Young-diagram inequalities for an SU(4) strip with three sites, two triangles and two squares per cell

For each n ∈ ℤ, the sites aₙ, bₙ and cₙ have four states (colours), P swaps two sites, and

H = Σₙ [−3 [P(aₙ, bₙ) + P(cₙ, cₙ₊₁)] + 2 [P(aₙ, aₙ₊₁) + P(bₙ, bₙ₊₁) + P(aₙ, bₙ₊₁) + P(bₙ, cₙ₊₁) + P(cₙ, aₙ₊₂)]].

Bound the ground-state energy per cell, e, in exact rationals.

Bounds and percentage ranges are rounded outwards (lower ends down, upper ends up), but values after ≈ are rounded to the nearest. The gap and percentages come from the printed bounds.

Averaged over n, let x = ⟨P(aₙ, bₙ)⟩, y = ⟨P(aₙ, aₙ₊₁) + P(bₙ, bₙ₊₁)⟩/2, z = ⟨P(aₙ, bₙ₊₁)⟩, u = ⟨P(bₙ, cₙ₊₁) + P(cₙ, aₙ₊₂)⟩/2 and v = ⟨P(cₙ, cₙ₊₁)⟩, so that e = −3x + 4y + 2z + 4u − 3v. A block here is two groups of sites, with one coupling inside each and one between them. The sum P(A) of all swaps in a group equals Σ(column − row) over the boxes of its Young diagram, which has at most four rows and is written by row lengths. The swaps across are P(A; B) = P(A ∪ B) − P(A) − P(B), and α⊗β → γ gives the diagrams of A, B and A ∪ B. A block's lowest level, averaged over its images under the lattice's symmetries, is a linear inequality on the means, and a linear program combines these.

Single bonds give x ≤ 1, y ≥ −1, z ≥ −1, u ≥ −1 and v ≤ 1, so e ≥ −3 − 4 − 2 − 4 − 3 = −16.

Blocks of three sites:
- 2P(a₁, b₁; b₂) − P(a₁, b₁) is least for [11]⊗[1] → [111], at 2(−3 + 1) − (−1) = −3, tied with [2]⊗[1] → [21], so −x + 2y + 2z ≥ −3 (the last optimum had −5).
Then e = −2x + (−x + 2y + 2z) + 2y + 4u − 3v ≥ −2 − 3 − 2 − 4 − 3 = −14. An optimal point is x = 1, y = −1, z = 0, u = −1, v = 1. Such blocks of four, five or six gain nothing in x, y, z, u and v alone.

Bring in the uncoupled p = ⟨P(bₙ, cₙ) + P(cₙ, aₙ₊₁)⟩/2, which must cancel in the end:
- 2P(b₂, c₂; b₁) − P(b₂, c₂) is least for [11]⊗[1] → [111], at 2(−3 + 1) − (−1) = −3, tied with [2]⊗[1] → [21], so 2y + 2u − p ≥ −3.
- 2P(c₁, c₂; b₁) − P(c₁, c₂) is least for [11]⊗[1] → [111], at 2(−3 + 1) − (−1) = −3, tied with [2]⊗[1] → [21], so 2u − v + 2p ≥ −3.
Then e = −2x + (−x + 2y + 2z) + (2y + 2u − p) + u + (1/2)(2u − v + 2p) − (5/2)v ≥ −2 − 3 − 3 − 1 − 3/2 − 5/2 = −13. An optimal point is x = 1, y = −1/2, z = −1/2, u = −1, v = 1, p = 0.

All two-group blocks of up to six among nine consecutive sites (ordered a₁, b₁, c₁, a₂, …), with 16 unknowns, give e ≥ −400/31 ≈ −12.9032 from 9 inequalities, a separate certificate that is not printed. The uncoupled p was picked with hindsight, by trying subsets of the means in this program's certificate.

From above, take products of antisymmetrized blocks. A swap is −1 inside one, and between blocks its mean is the chance of equal colours. Periods of 1, 2, 3 and 4 cells were searched.
- Single sites, repeated every two cells: give colour 1 to a₁, b₁, colour 2 to c₁, c₂ and colour 3 to a₂, b₂. Then x = 1, y = 0, z = 0, u = 0 and v = 1, so e ≤ −6.
- Pairs: nothing lower was found.
- Up to four sites: nothing lower was found.

Numerically, weighted clusters of 8 sites certify e ≥ −11.420 (1 s for the best cluster tried), and a matrix-product state of bond dimension 32 certifies e ≤ −8.908 (28 s). The gap between the rational bounds −400/31 (from all two-group blocks) and −6 is 6.90, about 70% of the best upper bound's depth below the infinite-temperature energy of 1. By the numerical bounds, the rational lower bound's own error is 21 to 58% of that gap.

The matrix-product state has x = 0.929, y = −0.415, z = −0.283, u = −0.275, v = 0.931 and p = −0.101 (uncertified).